Spectral gap of a quantum graph with 14 vertices and 20 wires

The wires are AB, AD, AL, BC, BM, CE, CI, DF, DG, DJ, EH, EN, FI, FJ, FK, GH, GI, GK, HJ, HK of length 1. The Hamiltonian is −d²/dx², with ψ continuous and outgoing slopes that add up to zero at each vertex, so λ₁ = 0. Bound the gap λ₂. How far does it fall when a wire is cut at its midpoint?

Bounds are rounded outwards (lower ones down, upper ones up). Percentages and ratios come from the printed bounds.

Cutting AL, BM or EN disconnects the graph, so rearrangement compares it only with an interval of the same length 20 (Nicaise): λ₂ ≥ π²/400 ≥ 0.0246.

From above, take ψ linear on each wire, with A = 8, B = 9, C = 3, D = −1, E = −1, F = −3, G = −4, H = −4, I = −2, J = −3, K = −5, L = 10, M = 12, N = −1.

wire | ℓ | ∫ψ′² | ∫ψ | ∫ψ²
AB | 1 | 1 | 17/2 | 217/3
AD | 1 | 81 | 7/2 | 19
AL | 1 | 4 | 9 | 244/3
BC | 1 | 36 | 6 | 39
BM | 1 | 9 | 21/2 | 111
CE | 1 | 16 | 1 | 7/3
CI | 1 | 25 | 1/2 | 7/3
DF | 1 | 4 | −2 | 13/3
DG | 1 | 9 | −5/2 | 7
DJ | 1 | 4 | −2 | 13/3
EH | 1 | 9 | −5/2 | 7
EN | 1 | 0 | −1 | 1
FI | 1 | 1 | −5/2 | 19/3
FJ | 1 | 0 | −3 | 9
FK | 1 | 4 | −4 | 49/3
GH | 1 | 0 | −4 | 16
GI | 1 | 4 | −3 | 28/3
GK | 1 | 1 | −9/2 | 61/3
HJ | 1 | 1 | −7/2 | 37/3
HK | 1 | 1 | −9/2 | 61/3
all | 20 | 210 | 0 | 461

Its mean is zero, so λ₂ ≤ 210/461 = 210/461 ≤ 0.4556.

On all such functions, ∫ψ′² − 0.42∫ψ² has the diagonal (2.58, 2.58, 2.58, 3.44, 2.58, 3.44, 3.44, 3.44, 2.58, 2.58, 2.58, 0.86, 0.86, 0.86) and the off-diagonals −1.07 for ℓ = 1. Of its pivots 2.58, 2.14, 2.04, 2.88, 2.02, 3.04, 2.99, 2.47, 0.655, −1.79, 7.92, 0.328, 0.087, 0.332, one is negative, so these functions' gap exceeds 0.42. The rest of a general ψ vanishes at the vertices, adds its energy without a cross term, and costs at least π². By Cauchy–Schwarz, 1/λ₂ ≤ 1/0.42 + 1/π², so λ₂ ≥ 0.4028. Dividing the wires into equal elements, the same two arguments give:

length | nodes | lower | upper | width/upper | time
1 | 14 | 0.428 | 0.448 | 4.5% | 1 ms
1/2 | 34 | 0.4311 | 0.4360 | 1.1% | 2 ms
1/4 | 74 | 0.4318 | 0.4331 | 0.30% | 5 ms
1/8 | 154 | 0.43200 | 0.43231 | 0.072% | 20 ms

On a wire of length ℓ, a solution of energy k² is fixed by its end values, which allows an exact count. The number of levels below k² is Σ⌊kℓ/π⌋ plus the number of negative Gaussian pivots of the vertex matrix with diagonal Σ cot kℓ and off-diagonals −1/sin kℓ.

Here every kℓ is below π, so only the pivots count.

k | pivots, A to N | count
0.65731 | 3.89, 3.20, 3.05, 4.30, 3.00, 4.56, 4.47, 3.66, 0.798, −4.49, 9.99, 0.450, 0.0072, 0.00076 | 1
0.65732 | 3.89, 3.20, 3.05, 4.30, 3.00, 4.56, 4.47, 3.66, 0.798, −4.49, 9.99, 0.450, 0.0072, −0.0039 | 2

The count alone gives 0.432056 ≤ λ₂ ≤ 0.432070, and its lower bound is 18 times the first one.

A cut only removes a constraint, so it cannot raise λ₂. The same count is repeated for each wire that lies on a loop.

cut | trial ψ at its vertices | new λ₂ ≥ | new λ₂ ≤ | change of midpoint
AD | 8, −1 | 0.15180 | 0.15181 | −65%
BC | 9, 3 | 0.17963 | 0.17964 | −58%
CI | 3, −2 | 0.28252 | 0.28253 | −35%
CE | 3, −1 | 0.26651 | 0.26652 | −38%
DG | −1, −4 | 0.38790 | 0.38791 | −10%
EH | −1, −4 | 0.23999 | 0.24000 | −44%
DF | −1, −3 | 0.40118 | 0.40119 | −7.1%
DJ | −1, −3 | 0.39541 | 0.39542 | −8.5%
FK | −3, −5 | 0.42140 | 0.42141 | −2.5%
GI | −4, −2 | 0.40887 | 0.40888 | −5.4%
AB | 8, 9 | 0.23958 | 0.23959 | −45%
FI | −3, −2 | 0.40807 | 0.40808 | −5.6%
GK | −4, −5 | 0.42598 | 0.42599 | −1.4%
HJ | −4, −3 | 0.42776 | 0.42777 | −0.99%
HK | −4, −5 | 0.42970 | 0.42971 | −0.55%
FJ | −3, −3 | 0.43199 | 0.43201 | −0.01%
GH | −4, −4 | 0.43056 | 0.43057 | −0.35%

Among these, the largest fall is 65%, for AD.